Finite-size gap criteria for a 6-state chain with a matrix-product ground state

On an infinite chain with the states |0⟩, |1⟩, |2⟩, |3⟩, |4⟩, |5⟩, Ω has amplitudes ⋯A(s₁)A(s₂)⋯, where
A(0) = [[0,2,0], [0,0,−2], [0,0,0]]
A(1) = [[1,0,0], [0,0,0], [0,0,2]]
A(2) = [[0,0,0], [0,0,0], [1,0,0]]
A(3) = [[2,0,0], [0,1,0], [0,0,1]]
A(4) = [[0,1,0], [0,0,2], [0,0,0]]
A(5) = [[0,0,0], [1,0,0], [0,−2,0]]
In H = Σhᵢ, each h projects 2 adjacent sites on the kernel of their density matrix in Ω. Bound the bulk gap Δ.

All bounds are rounded outwards (lower ones down, upper ones up). The percentage width comes from the printed bounds.

The entries of A(s₁)A(s₂) give the 2-site states that occur in Ω:
(1,1): 2|05⟩ + |11⟩ + 2|13⟩ + 2|31⟩ + 4|33⟩ + |45⟩
(1,2): 2|03⟩ + 2|10⟩ + |14⟩ + 4|30⟩ + 2|34⟩ + |43⟩
(1,3): −4|00⟩ + 4|04⟩ − 2|40⟩ + 2|44⟩
(2,1): −2|02⟩ + |35⟩ + 2|42⟩ + |51⟩ + 2|53⟩
(2,2): 4|05⟩ + |33⟩ − 4|45⟩ + 2|50⟩ + |54⟩
(2,3): −4|01⟩ − 2|03⟩ − 2|30⟩ + 2|34⟩ + 4|41⟩ + 2|43⟩
(3,1): 2|12⟩ + |21⟩ + 2|23⟩ + |32⟩ − 2|55⟩
(3,2): −4|15⟩ + 2|20⟩ + |24⟩ − 2|35⟩ − 2|53⟩
(3,3): 4|11⟩ + 2|13⟩ + 2|31⟩ + |33⟩ + 4|50⟩ − 4|54⟩
They span 9 of 36 dimensions. Products of length 2 span all 3×3 matrices and 3 sites have exactly 9 zero-energy states. So on any longer stretch those differ only by their end indices, and Ω is the infinite chain's only one. The range of h is the orthogonal complement, spanned by these vectors:
|22⟩
|25⟩
|52⟩
|00⟩ + |04⟩; |40⟩ + |44⟩; |00⟩ − |40⟩ + |44⟩
|01⟩ + |41⟩; |01⟩ − |03⟩ + |34⟩; |03⟩ + |10⟩ − |30⟩; |14⟩ − |34⟩ + |43⟩; |03⟩ − |10⟩ − |14⟩ + |43⟩; |10⟩ − |14⟩ − |34⟩ + |43⟩
|02⟩ + |42⟩; |02⟩ + |20⟩ + |53⟩; |20⟩ + |35⟩ − |51⟩; |35⟩ + |51⟩ − |53⟩; |02⟩ − |15⟩ − |20⟩ + |53⟩; |20⟩ − 2|24⟩
|13⟩ − |31⟩; |05⟩ + |11⟩ − |13⟩ − |31⟩ + |45⟩; |05⟩ + |13⟩ + 2|31⟩ − 2|33⟩ − |50⟩; |05⟩ − 3|11⟩ + |45⟩ + |50⟩ − 2|54⟩; |05⟩ − 2|45⟩ − 4|50⟩ − 4|54⟩
|12⟩ − |23⟩; |12⟩ + |55⟩; |21⟩ − |32⟩; |12⟩ − |21⟩ − |32⟩

H² is H plus anticommutators, and only those of overlapping terms can be negative. Projectors obey {h₁,h₂} ≥ −c(h₁ + h₂), where c² is the largest eigenvalue x < 1 of h₁h₂. Its distinct blocks with such an x above 0:
On the 8 states connected to |000⟩ h₁ and h₂ have ranks 6 and 6; (10x − 1)(x − 1)⁴ = 0; x = 1/10
On the 24 states connected to |001⟩ h₁ and h₂ have ranks 18 and 18; x = 0.713
On the 44 states connected to |002⟩ h₁ and h₂ have ranks 31 and 31; x = 0.603
On the 36 states connected to |005⟩ h₁ and h₂ have ranks 25 and 25; x = 0.758
On the 42 states connected to |012⟩ h₁ and h₂ have ranks 31 and 31; x = 0.500
On the 19 states connected to |022⟩ h₁ and h₂ have ranks 16 and 16; (x − 1)¹³(1677025x³ − 559539x² + 28074x − 256) = 0; x = 0.275
On the 30 states connected to |025⟩ h₁ and h₂ have ranks 23 and 23; x = 0.313
On the 8 states connected to |122⟩ h₁ and h₂ have ranks 7 and 7; (49x − 4)(x − 1)⁶ = 0; x = 4/49
So c ≤ 0.871: H² ≥ (1 − 2c)H has coefficient −0.742 and fails.

Finite-size criteria. Let εₘ be the least nonzero level of m consecutive terms. Here ε₃ ≥ 0.1455, so for weights wⱼ the translates of (Σwⱼhⱼ)² sum to at least ε₃(Σwⱼ)²H/3, by Cauchy–Schwarz. That sum counts the products of terms n apart with weight qₙ = Σwⱼwⱼ₊ₙ. Compared with q₁H², it lacks only products of commuting terms, which are ≥ 0, and h² = h bounds its excess.
Knabe's flat weights: w = (1, 1, 1), q = (3, 2, 1), so 2H² + H ≥ (3²/3)·0.1455H, which is empty unless ε₃ > 1/3.
Gosset and Mozgunov's j(m + 1 − j): w = (3, 4, 3), q = (34, 24, 9), so 24H² + 10H ≥ (10²/3)·0.1455H, which is empty unless ε₃ > 3/10.

The transfer map E(X) = ΣA(s)XA(s)ᵀ is [[5,5,0], [1,1,8], [1,4,5]] on X₁₁,X₂₂,X₃₃, [[2,−2], [−2,1]] on X₁₂,X₂₃ (likewise transposed) and 4 on X₁₃ (likewise transposed). From (x + 3)(x − 4)³(x − 10)(x² − 3x − 2)² = 0 its top eigenvalue is λ = 10, with left eigenvector L = diag(13, 25, 40) and right R = diag(1, 1, 1). The next in modulus is 4, so the correlation length is 1.09.

One site has density matrix [[152,0,0,0,−74,0], [0,173,0,106,0,0], [0,0,40,0,0,0], [0,106,0,117,0,0], [−74,0,0,0,113,0], [0,0,0,0,0,185]]/780. A single mode Σₓe^(ikx)(Oₓ − ⟨O⟩)Ω is orthogonal to Ω, so Δ is at most its energy f/S, where f and S are the Fourier sums over all x of ⟨O₀†HOₓ⟩ and of the connected Cₓ = ⟨O₀†Oₓ⟩. Cₓ and S come from unrounded values. The 9 best distinct bounds from the |s⟩⟨t|, with k the best multiple of π/2 or π/3 for each O:
O | ⟨O⟩ | C₀, C₁, C₂ | f | k | S | Δ ≤
|0⟩⟨3| | 0 | 3/20, 17/650, 0.00918 | 0.1825 + 0.001147 cos k | 0 | 0.2308 | 0.796
|0⟩⟨4| | −37/390 | 0.136, −0.0223, 0.00828 | 0.1541 − 0.01303 cos k | π | 0.2029 | 0.824
|0⟩⟨5| | 0 | 37/156, 1/39, 2/195 | 0.2587 + 0.01499 cos k | 0 | 151/468 | 0.849
|1⟩⟨2| | 0 | 2/39, 2/195, 4/975 | 0.0636 + 0.00432 cos k | 0 | 10/117 | 0.795
|3⟩⟨2| | 0 | 2/39, 2/195, 4/975 | 0.05256 − 0.006842 cos k | 0 | 10/117 | 0.535
|3⟩⟨3| | 3/20 | 51/400, 1/80, 1/200 | 0.17436 − 0.035644 cos k | 0 | 203/1200 | 0.820
|5⟩⟨2| | 0 | 2/39, 0, 2/975 | 0.04748 − 0.01056 cos k | 0 | 38/663 | 0.645
|5⟩⟨3| | 0 | 3/20, 7/260, 17/1950 | 0.1827 + 0.01327 cos k | 0 | 766/3315 | 0.849
|5⟩⟨5| | 37/156 | 0.181, −0.0357, 0.0130 | 0.1735 − 0.02275 cos k | π | 419/1456 | 0.682
Optimizing a plane wave of one tensor B that replaces the A's on 1, 2 sites (45, 270 parameters, 0.3 s) gives Δ ≤ 0.213, 0.195 at k = 0.

The lower bounds from each length follow, but no length makes a finite-size criterion positive. A semidefinite program also finds a γ for which H² − γH splits into positive m-term pieces and positive distant products, so Δ ≥ γ.
m | largest matrix | εₘ ≥ | unknowns in the program | γ | seconds
2 | 44 | 0.1295 | 76 | fails (≈ −0.14) | 0.1
3 | 232 | 0.1455 | 3254 | 0.135 | 21

So 0.135 ≤ Δ ≤ 0.195, a width of 31% of the upper bound.